Hydrogen in a hard sphere with a square-planar field and a transverse electric field

In atomic units and without spin, H = ½p² − 1/r + 0.02(x⁴ − 6x²y² + y⁴) + 0.1x in the continuum ball r < 3, with ψ = 0 at its wall. Enclose E, the lowest level with even parity in y and odd parity in z. Levels are counted within that sector.

Bounds are rounded outwards (lower ones and floors down, upper ones up). Gaps come from the printed numbers.

Split off U = 0.02(x⁴ − 6x²y² + y⁴) + 0.1x, which is at least −1.62 − 0.3 = −1.92 in the ball. The rest separates, and local energies bound its first levels:
level | orbital (m) | at least | with U = −1.92
1 | 2p (0) | 0.481 | −1.439
2 | 3d (1) | 1.292 | −0.628
3 | 4f (0) | 2.203 | 0.283
4 | 4f (2) | 2.203 | 0.283
5 | 3p (0) | 2.516 | 0.596
6 | 5g (1) | 3.237 | 1.317
7 | 5g (3) | 3.237 | 1.317
8 | 4d (1) | 3.909 | 1.989

Try f = r(3 − r)Y(1, 0), where Y(ℓ, m) are normalized spherical harmonics with Condon–Shortley signs, taken real and going as cos mφ.
  (x⁴ − 6x²y² + y⁴)Y(1, 0) = r⁴[(8√1155/1155)Y(5, 4)], and ⟨r⁴⟩ = 189/11.
  xY(1, 0) = r[−(√5/5)Y(2, 1)], and ⟨r⟩ = 15/8.
With ⟨½p²⟩ = 7/6 and ⟨1/r⟩ = 7/12, E ≤ 7/6 − 7/12 ≤ 0.584, and the variance is 0.4994. Temple's bound E ≥ ⟨H⟩ − variance/(ρ − ⟨H⟩) needs a floor ρ under level 2 but above ⟨H⟩, and −0.628 is too low.

To raise it, replace U by sU − 1.92(1 − s), so that every level rises with s. A floor ρ for one level then stays valid at larger s. There, each negative root of (H − ρ)v = μ(H − ρ)²v in a basis gives a floor ρ + 1/μ for one of the levels below (Lehmann). With 308 polynomials, and each s chosen beforehand from their Ritz values:
s | floor used | new floors, from level 1 | seconds, given the matrices
0.3 | 1.989 for level 8 | −0.864, −0.053, 0.858, 0.888, 1.171, 1.864, 1.919 | 0.03
0.6 | 1.864 for level 6 | −0.291, 0.521, 1.430, 1.492, 1.745 | 0.02
0.7 | 1.745 for level 5 | −0.100, 0.712, 1.619, 1.693 | 0.02
1 | 1.619 for level 3 | 0.472, 1.284 | 0.02
With ρ = 1.284 as the floor for level 2, the single function f gives E ≥ 0.5833 − 0.4994/0.7007 ≥ −0.13. Two orthogonal functions, each normalized, do better:
function | row of H | row of H² | coefficient
r(3 − r)Y(1, 0) | 0.5833, 0.4949 | 0.83967, 2.99533 | 5
r(3 − r)(r − 15/8)Y(1, 0) | 0.4949, 2.8833 | 2.99533, 15.36311 | −1
That mixture has ⟨H⟩ ≈ 12.5168/26 ≈ 0.4814, ⟨H²⟩ ≈ 6.40156/26 ≈ 0.24621 and variance 0.0145, so 0.463 ≤ E ≤ 0.482.

Lehmann's lower bound is Temple's for the best mixture. Here it and Ritz's upper bound use polynomials in r, x, y and z that vanish at the wall, and Δ ≈ 0.812 is the distance to level 2.
degree | functions | Lehmann from 1.284 | Ritz | gap/Δ | seconds, given the matrices
2 | 1 | −0.13 | 0.59 | 0.89 | 0.002
3 | 3 | 0.463 | 0.476 | 0.016 | 0.003
4 | 7 | 0.4645 | 0.4739 | 0.012 | 0.002
5 | 13 | 0.4660 | 0.4738 | 0.0096 | 0.003
6 | 22 | 0.4684 | 0.4725 | 0.0050 | 0.003
8 | 50 | 0.472086 | 0.472116 | 3.7e-5 | 0.004
10 | 95 | 0.472100 | 0.472115 | 1.8e-5 | 0.006
12 | 161 | 0.472113628 | 0.472113679 | 6.3e-8 | 0.01
The first floor, −0.628, is below E itself.

The best function has ⟨x⁴ − 6x²y² + y⁴⟩ ≈ −0.168 (f has 0) and ⟨x⟩ ≈ −0.151 (f has 0), and its largest weights are 0.9903 on Y(1, 0), 0.0092 on Y(2, 1), 4.1e-4 on Y(5, 4), 2.6e-5 on Y(3, 0) and 1.4e-5 on Y(4, 3) (uncertified).

Scaling the applied fields:
factor | steps in s | level 2's floor before | after | lower | upper
0.1 | 1 | 1.100 | 1.292 | 0.48115 | 0.48116
0.3 | 1 | 0.716 | 1.291 | 0.48043 | 0.48044
0.7 | 3 | −0.052 | 1.288 | 0.47679 | 0.47680
1 | 4 | −0.628 | 1.284 | 0.47211 | 0.47212
1.3 | 5 | −1.204 | 1.278 | 0.46572 | 0.46573